Partition function of an Ising spin glass on a random cubic graph

Spins σ = ±1 on sites a to l have H = −ΣJσσ′ over 18 bonds.
J = 1: ag, ah, ai, be, bg, cd, ef, fi, jl
J = −1: ck, ei, fj, hk
J = 3: cj, dg, hl
J = −3: bl, dk
Bound ln Z at kT = 3.

Bounds are rounded outwards (lower ones down, upper ones up), and the gaps between them come from the printed numbers.

As a trial state, keep only the tree ah, ai, be, bl, cj, ck, dg, dk, ef, hl, jl. Correlations multiply along it, with t₁ = tanh(1/3) = 0.3215 and t₃ = tanh(1) = 0.7616, so the other bonds' J⟨σσ⟩ are: ag via hljckd, t₁³t₃⁴; bg via ljckd, −t₁²t₃⁴; cd via k, t₁t₃; ei via blha, t₁³t₃²; fi via eblha, −t₁⁴t₃²; fj via ebl, t₁³t₃; hk via ljc, t₁²t₃². Gibbs–Bogoliubov adds (t₁t₃ + t₁³t₃ + t₁²t₃² + t₁³t₃² − t₁⁴t₃² − t₁²t₃⁴ + t₁³t₃⁴)/T to 12 ln 2 + 6 ln cosh(1/3) + 5 ln cosh(1), so ln Z ≥ 10.920. Retuning the tree's correlations gives 10.969, with ck moving most, to −0.58.

If a random tree contains each bond with probability ρ, then H is the mean of tree models with couplings J/ρ, and convexity bounds ln Z from above. With the two trees
ag, ai, be, bg, bl, cj, ck, dk, fi, hl, jl
ah, bl, cd, cj, dg, dk, ef, ei, fj, hk, hl
equally likely, ln Z ≤ 12 ln 2 + (13/2) ln cosh(2/3) + 4 ln cosh(1) + (1/2) ln cosh(2) ≤ 12.065. Weighting all spanning trees by Π|J| makes ρ = |J| times the effective resistance: it runs from about 0.44 on cd to about 0.84 on cj. The unrounded values give 12.137.

Any n sites can hold Σρ ≤ n − 1, and within that limit the best ρ evens out |J|/ρ. Taking the densest part each time, and then contracting it, gives dg, dk, with Σ|J| = 6 for two tree bonds; then bl, hl, with Σ|J| = 6 for two tree bonds; then cj, with Σ|J| = 3 for one tree bond; then bg, cd, ck, hk, jl, with Σ|J| = 5 for two tree bonds; then the rest, with Σ|J| = 8 for four tree bonds. So ln Z ≤ 12 ln 2 + 5 ln cosh(1) + 2 ln cosh(5/6) + 4 ln cosh(2/3) ≤ 11.943, whatever the signs.

Splitting Z by the relative signs of some spins merges them into one, which feels the sum of their fields. Each line bounds one branch's ln Z with its own best ρ, after any constant ΣJσσ′/T among the merged spins.
e = f: field b − j; 1/3 + 11 ln 2 + 5 ln cosh(1) + 2 ln cosh(5/6) + 2 ln cosh(2/3) + ln cosh(1/3) ≤ 11.223
e = −f: field b − 2i + j; −1/3 + 11 ln 2 + 5 ln cosh(1) + 2 ln cosh(5/6) + 3 ln cosh(7/9) ≤ 10.915
e = f = l: field −2b + 3h; 1/3 + 10 ln 2 + 4 ln cosh(1) + 4 ln cosh(2/3) + ln cosh(1/3) ≤ 9.8845
e = f = −l: field 4b − 3h − 2j; 1/3 + 10 ln 2 + ln cosh(4/3) + 6 ln cosh(1) + ln cosh(2/3) + ln cosh(1/3) ≤ 10.8369
e = −f = l: field −2b + 3h − 2i + 2j; −1/3 + 10 ln 2 + 4 ln cosh(1) + 3 ln cosh(8/9) + 2 ln cosh(5/6) ≤ 10.0154
e = −f = −l: field 4b − 3h − 2i; −1/3 + 10 ln 2 + ln cosh(4/3) + 4 ln cosh(1) + 3 ln cosh(7/9) + ln cosh(2/3) ≤ 10.0766
The table sums Z over these branches and those of further splits, giving each its own retuned tree for the lower bound. The spins are picked greedily for the upper bound, in an untimed search. Gaps are relative to ln Z − 12 ln 2, which by enumeration is 2.902.
spins merged | ln Z ≥ | ln Z ≤ | gap | time
ef | 11.032 | 11.774 | 26% | 0.1 s
efl | 11.104 | 11.667 | 19% | 0.2 s
eflh | 11.112 | 11.667 | 19% | 0.3 s
eflhi | 11.143 | 11.606 | 16% | 0.5 s
eflhic | 11.176 | 11.566 | 13% | 0.9 s
eflhicg | 11.198 | 11.375 | 6.1% | 0.8 s
eflhicgd | 11.220 | 11.221 | 0.034% | 0.2 s

Of two rings of 3 bonds, efi is frustrated. Enumeration gives the levels −24 (×2), −22 (×4), −20 (×8), −18 (×34), … and ln Z = 11.220. Bethe's choice ρ = 1 gives 11.196, which the bounds already show to be too low. At other temperatures, without branching, ln Z is bounded as follows.
T | tree ≥ | exact | reweighted ≤
12 | 8.49 | 8.52 | 8.58
6 | 9.01 | 9.11 | 9.31
3/2 | 17.32 | 17.55 | 19.79
3/4 | 32.82 | 32.85 | 38.05